Weighted clusters for the transverse-field Ising ferromagnet on a modulated diamond lattice, J = (−1, −0.4, −0.5, −0.5), h = 1

Spins 1/2 with Pauli matrices X, Y, Z sit on an infinite diamond lattice with a periodic pattern of couplings. Its 3D cell has eight sites (A1 to A4, B, C1, C2, D), and B(0,0,1) is B shifted by (0,0,1) cells. Each cell's 16 bonds form four symmetry classes:
class 1, J₁ = −1: A1–B, A2–B, A3–B, A4–B(0,0,1) (making four-arm stars)
class 2, J₂ = −0.4: A1–C2(1,0,0), A2–C2, A3–C1(0,1,−1), A4–C1 (making three-site paths)
class 3, J₃ = −0.5: A1–D, A2–D(−1,1,0), A3–D(0,1,0), A4–D(−1,0,1) (making four-arm stars)
class 4, J₄ = −0.5: A1–C1, A2–C1(0,1,0), A3–C2(1,0,−1), A4–C2 (making three-site paths)
H = Σ J ZᵢZⱼ − h Σ Xᵢ counts each bond once, with h = 1. Bound the ground-state energy per site, e.

Bounds are rounded outwards (lower ones down, upper ones up). Gaps and percentages come from the printed numbers.

Let z₁, z₂, z₃, z₄ be the means of ⟨ZZ⟩ over each class and x(A), x(B), x(C), x(D) those of ⟨X⟩ over each letter's sites. Then e = −0.5 z₁ − 0.2 z₂ − 0.25 z₃ − 0.25 z₄ − 0.5 x(A) − 0.125 x(B) − 0.25 x(C) − 0.125 x(D). A site's X term anticommutes with its half of its bonds, of norm 1.2 at an A site, 2 at a B site, 0.9 at a C site and 1 at a D site. Their squares add, so e ≥ −(1/2)√(1² + 1.2²) − (1/8)√(1² + 2²) − (1/4)√(1² + 0.9²) − (1/8)√(1² + 1²) ≥ −1.5737.

Any state bounds e from above. These repeat a unit along the given cell vectors, perhaps with commuting or disjoint gates on top, so that interval arithmetic can evaluate them on the infinite lattice.
optimized unit | repeated by | e ≤
eight unentangled spins | (1,0,0) (0,1,0) (0,0,1) | −1.4185
eight spins with 16 commuting gates exp(−iθSᶻSᶻ), one a bond, in local axes | (1,0,0) (0,1,0) (0,0,1) | −1.4214
one 16-site cluster | (1,1,0) (1,0,1) (0,1,1) | −1.4202
one 16-site cluster joined by four 4-site gates | (1,1,0) (1,−1,0) (0,0,1) | −1.4211

For Anderson's cluster bound, spread one cell's total couplings, −4 for z₁, −1.6 for z₂, −2 for z₃, −2 for z₄, −4 for x(A), −1 for x(B), −2 for x(C) and −1 for x(D), over the matching terms in a cluster, to make an operator W. Averaged over its symmetry copies, ⟨W⟩ = 8e in the ground state, so e ≥ λ/8 for its lowest eigenvalue λ. The weights can be tuned, and other terms added with weights that cancel over equivalent places, since neither changes that average. These are four of 34 clusters tried with tuned weights, each the best trade-off of bound and simplicity in its size range, except III, picked as a weaker contrast:
I, A1 with its four neighbours and two further sites: A1, B, C1, C2(1,0,0), D, A2(0,−1,0), A2
II, A1 with its four neighbours and four further sites: A1, B, C1, C2(1,0,0), D, A2(0,−1,0), A2, A2(1,−1,0), A3
III, a hexagon with three of its twelve neighbours: A1, B, A3, D(0,1,0), A2(1,0,0), C2(1,0,0), A1(0,1,0), A2, A3(0,0,1)
IV, C1 with its four neighbours and six further sites: C1, A1, A2(0,−1,0), A4, A3(0,−1,1), B, B(0,−1,0), B(0,0,1), B(0,−1,1), D, D(−1,0,0)

The table has certified lower bounds on e, with the number of free weights in brackets. The gap is from a row's best bound to the best trial state's energy, relative to that energy's magnitude, 1.4214.
cluster | sites | bonds by class | equal weights | tuned weights | added pair terms | added three-site terms | gap | seconds
I | 7 | 2+1+1+2 | −1.4884 | −1.4284 (5) | −1.4283 (9) | −1.4283 (13) | 0.49% | 0.2
II | 9 | 3+1+2+2 | −1.4690 | −1.4254 (9) | −1.4247 (23) | not run | 0.23% | 0.8
III | 9 | 3+2+3+1 | −1.4459 | −1.4311 (10) | −1.4300 (32) | not run | 0.61% | 1
IV | 11 | 4+2+2+2 | −1.4331 | −1.4267 (3) | −1.4250 (14) | not run | 0.25% | 2
On II, tuned weights close 92% of the gap from −1.4690 and added pair terms 1.5%.

Number the sites of II from 1 to 9. Each row's terms share its weight evenly.
for | terms | equal weight | mean in a ground state of that W | tuned weight
z₁ | 1–2 | −4/3 | 0.903 | −2.8
z₁ | 2–7 | −4/3 | 0.795 | −0.6
z₁ | 2–9 | −4/3 | 0.795 | −0.6
z₂ | 1–4 | −1.6 | 0.814 | −1.6
z₃ | 1–5 | −1 | 0.767 | −1.7
z₃ | 5–8 | −1 | 0.629 | −0.3
z₄ | 1–3 | −1 | 0.767 | −1.6
z₄ | 3–6 | −1 | 0.629 | −0.4
x(A) | 1 | −0.8 | 0.241 | −3.2
x(A) | 6 | −0.8 | 0.738 | −0.1
x(A) | 7 | −0.8 | 0.569 | −0.3
x(A) | 8 | −0.8 | 0.738 | −0.1
x(A) | 9 | −0.8 | 0.569 | −0.3
x(B) | 2 | −1 | 0.327 | −1
x(C) | 3 | −1 | 0.579 | −1.1
x(C) | 4 | −1 | 0.563 | −0.9
x(D) | 5 | −1 | 0.579 | −1
Equal weights let x(A) be 0.241 on site 1 but 0.738 on the equivalent site 8. Tuning gives these two terms the weights −3.2 and −0.10, and both means become 0.450 in a mixture of the tuned W's lowest states. With these rounded weights, interval Cholesky factorization proves W ≥ −11.4069, so e ≥ −1.4259. The table's −1.4254 comes from a separate certificate, with the weights tuned to seven decimals.

That optimum still tells apart operators that the lattice makes equivalent. Added terms equalize the set below, the best of up to four tried, using two of the 14 further free weights.
added terms | mean beforehand | weight
Y₁Y₂ | −0.071 | −0.24
Y₂Y₇ | −0.043 | 0.12
Y₂Y₉ | −0.043 | 0.12
The 17 earlier weights are now −3.62, −0.18, −0.2, −1.6, −1.65, −0.35, −1.63, −0.37, −3.59, −0.13, −0.07, −0.13, −0.08, −1, −1.12, −0.88, −1. With this rounding, W ≥ −11.3997, so e ≥ −1.4250, a gain of 0.0009. The table's −1.4247 comes from a separate certificate, with all 23 free weights tuned to seven decimals.

The best lower bound is the table's entry for II with added pair terms, whose certificate isn't printed. So −1.4247 ≤ e ≤ −1.4214, which is 0.0029 to 0.0062 below the unentangled state's −1.4185. Quantum Monte Carlo on 1728 sites at temperature 1/10 gives an uncertified −1.4220 ± 0.0004.
uncertified mean | optimum of cluster II | best trial state | difference × coefficient in e
z₁ | 0.8547 | 0.8679 | −0.0066
z₂ | 0.7571 | 0.7672 | −0.0020
z₃ | 0.7757 | 0.7888 | −0.0033
z₄ | 0.7552 | 0.7692 | −0.0035
x(A) | 0.4476 | 0.4301 | 0.0088
x(B) | 0.3000 | 0.2784 | 0.0027
x(C) | 0.5513 | 0.5322 | 0.0048
x(D) | 0.5124 | 0.4933 | 0.0024
The last column adds up to 0.0033, which is cluster II's gap.

Retuning cluster II, without added terms, at other values of h gives these bounds, beside some of its uncertified means:
h | e ≥ | x(A) | x(B) | x(C) | x(D)
0.25 | −1.2138 | 0.10 | 0.06 | 0.14 | 0.13
0.5 | −1.2554 | 0.21 | 0.13 | 0.28 | 0.25
0.75 | −1.3253 | 0.32 | 0.20 | 0.41 | 0.38
1.25 | −1.5598 | 0.59 | 0.45 | 0.70 | 0.67
1.5 | −1.7311 | 0.73 | 0.62 | 0.83 | 0.80
2 | −2.1506 | 0.88 | 0.83 | 0.95 | 0.93
Used as a trial state at another h, the original ground state has energy e + (−0.5 x(A) − 0.125 x(B) − 0.25 x(C) − 0.125 x(D))(h − 1), which can't be below that row's bound. Since e ≤ −1.4214, h = 1.25 gives 0.5 x(A) + 0.125 x(B) + 0.25 x(C) + 0.125 x(D) ≤ (−1.5598 + 1.4214)/(−0.25) ≤ 0.554 and h = 0.75 gives 0.5 x(A) + 0.125 x(B) + 0.25 x(C) + 0.125 x(D) ≥ (−1.3253 + 1.4214)/0.25 ≥ 0.384.